A characteristic polynomial for two bosons and an impurity on a triangle

The bonds ⟨ij⟩ are 1–2, 1–3, 2–3. Two bosons hop with amplitude −t and an impurity with −t′. Two bosons on one site have energy U, and each boson on the impurity's site adds V. Enclose the lowest eigenvalue E₀ for
  (a) t = 1; t′ = 2; U = 6; V = −2
  (b) t = 2; t′ = 2; U = −8; V = −1
  (c) t = 1; t′ = 2; U = −8; V = −1

Bounds are rounded outwards (lower ones down, upper ones up). Percentages come from the rounded numbers as printed.

(a) Let ψ depend on the particles' sites, in the order named. No off-diagonal element is positive, so by Perron–Frobenius some ground state is nonnegative and has every symmetry. Up to the site permutations (1 2 3) and (1 2), and exchanging the bosons, the amplitudes (with their weights) are ψ₁ on [1,1,1] (3), ψ₂ on [1,1,2] (6), ψ₃ on [1,2,1] (12), ψ₄ on [1,2,3] (6). The weight w counts the configurations that share an amplitude. H is symmetric for the squared norm Σ wψ², and ⟨H⟩ = Σ wψ(Hψ)/Σ wψ². On the amplitudes, H acts as
  (Hψ)₁ = 2ψ₁ − 4ψ₂ − 4ψ₃
  (Hψ)₂ = −2ψ₁ + 4ψ₂ − 2ψ₃ − 2ψ₄
  (Hψ)₃ = −ψ₁ − ψ₂ − 5ψ₃ − 3ψ₄
  (Hψ)₄ = −2ψ₂ − 6ψ₃
The sums of the principal minors, size by size, are 2 + 4 − 5 = 1; −14 − 22 − 4 − 18 = −58; −36 − 8 − 36 − 76 = −156; −88. So q(x) = det(x − H) = x⁴ − x³ − 58x² + 156x − 88 = (x − 2)(x³ + x² − 56x + 44).

Expand about a whole number just below the spectrum: q(−9 + u) = u⁴ − 37u³ + 455u² − 1959u + 1100. The roots u are real because H is Hermitian, and positive because the signs alternate. With cₖ the coefficient of uᵏ, Σ 1/u = −c₁/c₀ and Σ 1/u² = (c₁² − 2c₀c₂)/c₀², and each sum exceeds the term of the lowest root. Σ 1/u = 1959/1100 gives E₀ ≥ −8.4385 (Newton's step), and Σ 1/u² = (1959² − 2·1100·455)/1100² gives E₀ ≥ −9 + 1100/√2836681 ≥ −8.3469. The quotient of the sums is a weighted mean of the roots, so E₀ ≤ −9 + 1959·1100/2836681 ≤ −8.2403. The trial state ψ = (3, 2, 5, 4) has Hψ = (−22, −16, −42, −34) and ⟨H⟩ = (−198 − 192 − 2520 − 816)/(27 + 24 + 300 + 96) = −1242/149 ≤ −8.3355.

Hence −8.3469 ≤ E₀ ≤ −8.3355, a gap of 0.18% of the trial energy's depth below the best unsymmetrized configuration (at −2). Numerically (uncertified) E₀ ≈ −8.3437, so the upper bound has 72% of the slack.

(b) Now
  (Hψ)₁ = −10ψ₁ − 4ψ₂ − 8ψ₃
  (Hψ)₂ = −2ψ₁ − 10ψ₂ − 4ψ₃ − 4ψ₄
  (Hψ)₃ = −2ψ₁ − 2ψ₂ − 5ψ₃ − 4ψ₄
  (Hψ)₄ = −4ψ₂ − 8ψ₃
The minors add to −10 − 10 − 5 = −25; 92 + 34 + 42 − 16 − 32 = 120; −284 + 160 + 320 + 272 = 468; −2720. So q(x) = x⁴ + 25x³ + 120x² − 468x − 2720 = (x + 8)(x³ + 17x² − 16x − 340).

Now q(−17 + u) = u⁴ − 43u³ + 579u² − 2525u + 612. Σ 1/u = 2525/612 gives E₀ ≥ −16.7577, and Σ 1/u² = (2525² − 2·612·579)/612² gives E₀ ≥ −17 + 612/√5666929 ≥ −16.7430. Their quotient gives E₀ ≤ −17 + 2525·612/5666929 ≤ −16.7273. The trial state ψ = (5, 4, 2, 2) has Hψ = (−82, −66, −36, −32) and ⟨H⟩ = (−1230 − 1584 − 864 − 384)/(75 + 96 + 48 + 24) = −1354/81 ≤ −16.7160.

Hence −16.7430 ≤ E₀ ≤ −16.7273, a gap of 0.23% of the upper bound's depth below the best unsymmetrized configuration (at −10). Numerically E₀ ≈ −16.7427, so the upper bound has 98% of the slack.

(c) Now
  (Hψ)₁ = −10ψ₁ − 4ψ₂ − 4ψ₃
  (Hψ)₂ = −2ψ₁ − 10ψ₂ − 2ψ₃ − 2ψ₄
  (Hψ)₃ = −ψ₁ − ψ₂ − 4ψ₃ − 3ψ₄
  (Hψ)₄ = −2ψ₂ − 6ψ₃
The minors add to −10 − 10 − 4 = −24; 92 + 36 + 38 − 4 − 18 = 144; −324 + 40 + 180 + 172 = 68; −1656. So q(x) = x⁴ + 24x³ + 144x² − 68x − 1656.

Now q(−14 + u) = u⁴ − 32u³ + 312u² − 964u + 80. Σ 1/u = 241/20 gives E₀ ≥ −13.9171, and Σ 1/u² = (964² − 2·80·312)/80² gives E₀ ≥ −14 + 80/√879376 ≥ −13.9147. Their quotient gives E₀ ≤ −14 + 964·80/879376 ≤ −13.9123. The trial state ψ = (4, 3, 1, 1) has Hψ = (−56, −42, −14, −12) and ⟨H⟩ = (−672 − 756 − 168 − 72)/(48 + 54 + 12 + 6) = −139/10 = −13.9.

Hence −13.9147 ≤ E₀ ≤ −13.9123, a gap of 0.061% of the upper bound's depth below the best unsymmetrized configuration (at −10). Numerically E₀ ≈ −13.91468, so the upper bound has over 99% of the slack.